H, 18 bohr off the centre of a cavity of radius 20, m = 1: a lower bound from the local energy, built term by term

An electron moves at distance a from a nucleus A of charge 1, fixed on the z axis at z = −9. Its distance from the point B on that axis at z = 9 is b, and a hard wall confines it to b ≤ 20. E is the lowest level with angular momentum 1 about the z axis. In atomic units
  H = −∇²/2 + V, with V = −1/a.
A large variational calculation gives E ≈ −0.071686 (computed). The task is to prove a lower bound without a basis set.

The configurations are |a − b| ≤ 18 ≤ a + b with b ≤ 20. Let c = (a² + b² − 324)/(2ab), the cosine of the angle between the directions to A and B. The lowest state is unique and has no nodes beyond those that its symmetry forces, so it is χ times a function of a and b, where χ = x + iy. As ∇²χ = 0, ∇²(χf) = χΔf, where Δf = ∇²f + 2∇χ·∇f/χ. Then
  |∇a|² = 1, |∇b|² = 1, ∇a·∇b = c, Δa = 4/a, Δb = 4/b.

The local energy of φ = χ exp(−S) is
  W = Hφ/φ = V + ΔS/2 − |∇S|²/2.
For any state ψ of this form, integration by parts gives ⟨ψ|H − W|ψ⟩ = ∫|∇ψ − ψ∇φ/φ|²/2 ≥ 0, so E ≥ inf W (Barta's inequality). Here S must be finite inside the region. It may have cusps, but no kink across a surface, which would add a delta function to W. W is concave in the coefficients of S, so optimizing them is a convex problem with one constraint for each configuration, and only a few constraints are active. Adding a multiple of f to S changes W at the rate Δf/2 − ∇S·∇f. It can raise the best bound by at most its coefficient times the sum of these rates, weighted by the active constraints' Lagrange multipliers. Limits are for ε → 0⁺. Where W diverges, the constraint is that its leading coefficient is not negative, and the rates are those of that coefficient. The rates use the printed coefficients. Multipliers and optimized values are only computed. The multipliers add up to 1, apart from those where W diverges, and negligible ones are left out. “Proved” means that W ≥ the bound, with its denominators cleared, was verified rigorously for all configurations by Bernstein subdivision. Proved bounds are rounded down, and the gaps and their percentages come from the bounds and E as printed.

Start with S = αa + β ln(400 − b²), for which
  W = (2α − 1)/a − α²/2 − 5β/(400 − b²) + 2αβbc/(400 − b²) − 2(β² + β)b²/(400 − b²)².
With β = 0 and α = 0.5, E ≥ −0.125 is proved, which leaves a gap of 0.053 to the computed E.
W is then constant, so every configuration is active.

Each new term comes from a scan of simple ones, with constants sized from the variational wave function. Every candidate in turn is added, with all the coefficients roughly optimized, and one is picked by how much of the gap it closes, with a penalty for a long Δf. The other candidates shown are sampled afterwards, favouring those that gain, but leaving out any that beat it or nearly tie. Pairs of the candidates shown are tried too, though some may be skipped. A pair is kept only if it looks clearly better than those tried that include the term picked and have no tiny coefficient. The search also tries dropping a term that it added earlier, or changing any constant in it. These tries are reported only when they are adopted.

Round 1. About 45 candidates are tried for a term γf, including these:
  f = a⁴, Δf = 28a².
  f = ln(2 + a), Δf = 4/(a(2 + a)) − 1/(2 + a)².
  f = b²/(5 + a)², Δf = 10/(5 + a)² − 8b²/(a(5 + a)³) − 8bc/(5 + a)³ + 6b²/(5 + a)⁴.
  f = a³b², Δf = 10a³ + 18ab² + 12a²bc.
With all the coefficients optimized again:
  f | best γ | bound
  a⁴ | −0.0000054 | −0.116
  ln(2 + a) | 0.79 | −0.100
  b²/(5 + a)² | −0.049 | −0.113
  a³b² | no gain (meaning under about 1% of what is left to gain)
Keep ln(2 + a), so that S = αa + β ln(400 − b²) + γ ln(2 + a).
With γ = 0.8, β = −0.4 and α = 0.36, E ≥ −0.1 is proved, which leaves a gap of 0.028.
At the optimum, the active constraints are:
  (1) a = 5.2, b = 15.2 (on the side of A): multiplier 0.83
  (2) a = 1.2, b = 19.2 (on the axis, on the side of A): multiplier 0.12
  (3) a = 36, b = 18 (on the axis, on the side of B): multiplier 0.05
Constraint (2) lies on a = b − 18, where
  W = −5β/(400 − b²) − 2βb²/(400 − b²)² + 2γ/((b − 16)(b − 18)) − γ/(2(b − 16)²) + (2α − 1)/(b − 18) − (α − 2βb/(400 − b²) + γ/(b − 16))²/2.

Round 2. About 40 candidates are tried for a term δf, including these:
  f = a/(1000 + b²), Δf = 4/(a(1000 + b²)) − 10a/(1000 + b²)² − 4bc/(1000 + b²)² + 8ab²/(1000 + b²)³.
  f = ln(900 − b²), Δf = −10/(900 − b²) − 4b²/(900 − b²)².
  f = ln(450 + a² − b²), Δf = −1296/(450 + a² − b²)².
  f = ln(400 + a² − b²), Δf = −1296/(400 + a² − b²)².
  f = a/(450 − b²), Δf = 4/(a(450 − b²)) + 10a/(450 − b²)² + 4bc/(450 − b²)² + 8ab²/(450 − b²)³.
With all the coefficients optimized again:
  f | rates at (1), (2), (3) | weighted sum | best δ | bound
  a/(1000 + b²) | −0.000065, 0.00042, −0.000070 | −0.0000071 | no gain
  ln(900 − b²) | −0.014, 0.067, 0.025 | −0.0023 | no gain
  ln(450 + a² − b²) | −0.045, 0.38, −0.015 | 0.0075 | 0.085 | −0.0992
  ln(400 + a² − b²) | −0.060, 0.60, −0.015 | 0.021 | 0.24 | −0.0966
  a/(450 − b²) | 0.00089, 0.0093, −0.014 | 0.0012 | 0.73 | −0.0990
Keep ln(400 + a² − b²), so that S = αa + β ln(400 − b²) + γ ln(2 + a) + δ ln(400 + a² − b²).
With δ = 0.2, γ = 1, β = −0.64 and α = 0.29, E ≥ −0.098 is proved, which leaves a gap of 0.026.
At the optimum, the active constraints are:
  (1) a = 4.4, b = 14.8 (on the side of A): multiplier 0.82
  (2) a = 36.5, b = 18.5 (on the axis, on the side of B): multiplier 0.1
  (3) a = 1.2, b = 19.2 (on the axis, on the side of A): multiplier 0.08
Constraint (2) lies on a = 18 + b, where
  W = (2α − 1)/(18 + b) + 2γ/((18 + b)(20 + b)) − γ/(2(20 + b)²) − 5β/(400 − b²) − 2βb²/(400 − b²)² − 2δ(18 + b)²/(724 + 36b)² + 4δb(18 + b)/(724 + 36b)² − 2δb²/(724 + 36b)² − (α + γ/(20 + b) − 2βb/(400 − b²) + 2δ(18 + b)/(724 + 36b) − 2δb/(724 + 36b))²/2.

Round 3. Try other constants in the term ln(2 + a), written as ln(k + a):
  k = 0.3: −0.1023
  k = 1: −0.0990
  k = 5: −0.0939
  k = 10: −0.0926
Keep k = 10, so that S = αa + β ln(400 − b²) + γ ln(10 + a) + δ ln(400 + a² − b²).
With δ = 0.44, γ = 5, β = −0.92 and α = 0.1, E ≥ −0.094 is proved, which leaves a gap of 0.022.
At the optimum, the active constraints are:
  (1) a = 5.6, b = 12.4 (between A and B): multiplier 0.91
  (2) a = 1.1, b = 19.1 (on the axis, on the side of A): multiplier 0.08
  (3) a = 37.4, b = 19.4 (on the axis, on the side of B): multiplier 0.01

Round 4. About 35 candidates are tried for a term ηf, including these:
  f = a⁴.
  f = a³, Δf = 18a.
  f = a(a² − b²), Δf = 8a − 4b²/a − 4bc.
  f = b², Δf = 10.
  f = b²/(20 + a), Δf = 10/(20 + a) − 4b²/(a(20 + a)²) − 4bc/(20 + a)² + 2b²/(20 + a)³.
With all the coefficients optimized again:
  f | rates at (1), (2), (3) | weighted sum | best η | bound
  a⁴ | 170, 11, −340000 | −3200 | −0.0000016 | −0.0912
  a³ | 14, 5.9, −6900 | −56 | −0.000039 | −0.0914
  a(a² − b²) | −38, −250, −4000 | −95 | −0.00015 | −0.0881
  b² | 15, −38, −62 | 10 | 0.00070 | −0.0903
  b²/(20 + a) | 0.62, −2.4, −0.90 | 0.36 | 0.018 | −0.0903
Keep a(a² − b²), so that S = αa + β ln(400 − b²) + γ ln(10 + a) + δ ln(400 + a² − b²) + ηa(a² − b²).
With η = −0.00015, δ = 0.46, γ = 4, β = −0.94 and α = 0.14, E ≥ −0.0887 is proved, which leaves a gap of 0.017.
At the optimum, the active constraints are:
  (1) a = 5.3, b = 16.1 (on the side of A): multiplier 0.91
  (2) a = 1, b = 19 (on the axis, on the side of A): multiplier 0.06
  (3) a = 17.7, b = 19.1 (on the side of A): multiplier 0.03

Round 5. About 35 candidates are tried for a term ζf, including these:
  f = b⁴, Δf = 28b².
  f = b²/(2 + a)², Δf = 10/(2 + a)² − 8b²/(a(2 + a)³) − 8bc/(2 + a)³ + 6b²/(2 + a)⁴.
  f = (a² − b²)², Δf = 2592.
  f = a³b².
  f = a/(300 + b²), Δf = 4/(a(300 + b²)) − 10a/(300 + b²)² − 4bc/(300 + b²)² + 8ab²/(300 + b²)³.
One more from the sample is left out, because its weighted sum of rates is unreliable.
With all the coefficients optimized again:
  f | rates at (1), (2), (3) | weighted sum | best ζ | bound
  b⁴ | 2700, −24000, −28000 | 180 | no gain
  b²/(2 + a)² | 0.43, −18, −0.037 | −0.69 | −0.0044 | −0.0865
  (a² − b²)² | 2600, −26000, −490 | 790 | 0.0000018 | −0.0872
  a³b² | 3000, 2200, −430000 | −10000 | −0.00000020 | −0.0870
  a/(300 + b²) | −0.000084, 0.0014, 0.00064 | 0.000027 | 41 | −0.0871
Keep b²/(2 + a)², so that S = αa + β ln(400 − b²) + γ ln(10 + a) + δ ln(400 + a² − b²) + ηa(a² − b²) + ζb²/(2 + a)².
With ζ = −0.004, η = −0.00013, δ = 0.4, γ = 2.5, β = −0.9 and α = 0.232, E ≥ −0.0869 is proved, which leaves a gap of 0.015.
At the optimum, the active constraints are:
  (1) a = 4.6, b = 15.8 (on the side of A): multiplier 0.84
  (2) a = 17.3, b = 18.6 (on the side of A): multiplier 0.1
  (3) a = 1.2, b = 19.2 (on the axis, on the side of A): multiplier 0.06

Round 6. About 30 candidates are tried for a term κf, including these:
  f = a³b².
  f = b³, Δf = 18b.
  f = a², Δf = 10.
  f = a⁴.
  f = ab, Δf = 4a/b + 4b/a + 2c. It makes εW → 36κ at a = 18 + ε, b = ε, so κ ≥ 0.
  f = b²/(5 + a), Δf = 10/(5 + a) − 4b²/(a(5 + a)²) − 4bc/(5 + a)² + 2b²/(5 + a)³.
One more from the sample is left out, because its weighted sum of rates is unreliable.
With all the coefficients optimized again:
  f | rates at (1), (2), (3) | weighted sum | best κ | bound
  a³b² | 3700, −250000, 2100 | −22000 | −0.00000025 | −0.0831
  b³ | 169, −669, −1210 | 2.5 | no gain
  a² | 1.2, −16, 2.0 | −0.47 | −0.011 | −0.0840
  a⁴ | 140, −8700, 12 | −750 | −0.0000046 | −0.0844
  ab | 0.81, −21, 7.7 | −0.96 | no gain
  b²/(5 + a) | 0.972, −0.775, −10.4 | 0.11 | no gain
Keep a³b², so that S = αa + β ln(400 − b²) + γ ln(10 + a) + δ ln(400 + a² − b²) + ηa(a² − b²) + ζb²/(2 + a)² + κa³b².
With κ = −0.00000025, ζ = −0.005, η = −0.0001, δ = 0.49, γ = 0.9, β = −0.995 and α = 0.35, E ≥ −0.0837 is proved, which leaves a gap of 0.012.

In all, S = 0.35a − 0.995 ln(400 − b²) + 0.9 ln(10 + a) + 0.49 ln(400 + a² − b²) − 0.0001a(a² − b²) − 0.005b²/(2 + a)² − 0.00000025a³b²
gives E ≥ −0.0837. The gap is 23% of the first one. Optimized, all the terms give −0.0831, and leaving out one that was added earlier would give:
  without ln(10 + a): −0.0844
  without ln(400 + a² − b²): −0.092
  without a(a² − b²): −0.0869
  without b²/(2 + a)²: −0.0870